Delsarte–Yudin bounds for 36 particles on the sphere S³ with the flat-topped repulsion exp(−r³)

N = 36 classical particles lie on the unit sphere in ℝ⁴, and r is the chord between two. The energy E sums exp(−r³) over all 630 pairs, and E₀ is its minimum. Particles may coincide.

Bounds are rounded outwards (lower ones down, upper ones up). Gaps and the slack on the trial come from the printed bounds.

Write exp(−r³) as f(t), with t = x·y = 1 − r²/2. The zonal polynomials of S³ are P₁ = t, P₂ = (4t² − 1)/3, P₃ = 2t³ − t, P₄ = (16t⁴ − 12t² + 1)/5, P₅ = (16t⁵ − 16t³ + 3t)/3, … By the addition theorem, each structure factor S_k = 1 + (1/18) Σ_pairs P_k(t) is a sum of squares. For h = Σ c_k P_k,
E = 648 c₀ − 18 h(1) + Σ_pairs (f − h) + 18 Σ_(k≥1) c_k S_k,
so E₀ ≥ 648 c₀ − 18 h(1) if h ≤ f and c₁, c₂, … ≥ 0. Numerically f = 0.186 + 0.432 P₁ + 0.376 P₂ + 0.135 P₃ − 0.0267 P₄ − 0.0551 P₅ − 0.0300 P₆ + … The negative P₄ term rules out h = f.

Linear programs find h, and interval arithmetic proves h ≤ f. The dual optimum (uncertified) gives a particle w partners at each contact point t, and its first negative S_k shows the least degree worth trying next.
degree | t (w) with w ≥ 0.01 | f(t) | lower bound | next S_k ≤ −0.002 (k ≤ 20) | seconds
1 | −0.029 (35) | 0.052 | 32.9 | S₂ = −11 | 0.04
2 | −1 (6.8), 0.206 (28.2) | 0.0003, 0.135 | 68.6 | S₃ = −11 | 0.07
3 | −0.748 (8.9), 0.126 (23.5), 1 (2.7) | 0.001, 0.099, 1 | 90.14 | S₆ = −0.25 | 0.05
6 | −0.734 (9.2), 0.138 (23.2), 1 (2.6) | 0.002, 0.104, 1 | 90.15 | – | 0.05

The best of 300 descents puts the particles on 12 sites, to within r = 0.02: 12 sites holding 3. Pairs of sites lie at t = −0.745 (×12), −0.510 (×12), 0.019 (×6), 0.235 (×12), 0.255 (×24). Its S_k start 0, 0.0045, 0, 2.6, 7.6, 2.7. Its verified energy gives 90.15 ≤ E₀ ≤ 91.52. Random positions average 116.94, so the correlation energy (the amount that the upper bound saves) is 25.42. Relative to the correlation energy, the gap is 231% at degree 1, 90% at 2, 5.4% at 3 and 5.4% at 6.

A short certificate is exactly
h = 0.16685 + 0.3884 P₁ + 0.3283 P₂ + 0.1164 P₃,
with h ≤ f proved on 21 subintervals. It has h(1) = 0.99995 against f(1) = 1, so E₀ ≥ 90.11. Its slack on the trial is 1.41. From unrounded values, the S_k supply 1.9% of that. The table shares out the rest, assigning the trial's pairs to the nearest local minimum of f − h.
t | P₁, P₂, P₃ | f | h | pairs | share of slack
−0.749 | −0.749, 0.415, −0.091 | 0.00144 | 0.00144 | 216 | 27.9%
0.126 | 0.126, −0.312, −0.122 | 0.09916 | 0.09910 | 378 | 70.1%
1 | 1, 1, 1 | 1.00000 | 0.99995 | 36 | 0.1%

The same h gives E₀ ≥ 0.083425N² − 0.499975N for every N.
N | lower | trial's sites × occupancy | upper
34 | 79.44 | 10×3 + 2×2 | 80.95
35 | 84.69 | 11×3 + 1×2 | 86.18
36 | 90.11 | 12×3 | 91.52
37 | 95.70 | 7×4 + 3×3 | 97.71
38 | 101.46 | 2×4 + 10×3 | 103.37

Must particles come close? If all pairs have r ≥ r₀, h ≤ f is only needed there, and degree 20 gives E ≥ 90.26 for r₀ = 0.05, E ≥ 90.55 for r₀ = 0.1 and E ≥ 91.72 for r₀ = 0.2. The last exceeds the upper bound, so every ground state has a pair with r < 0.2.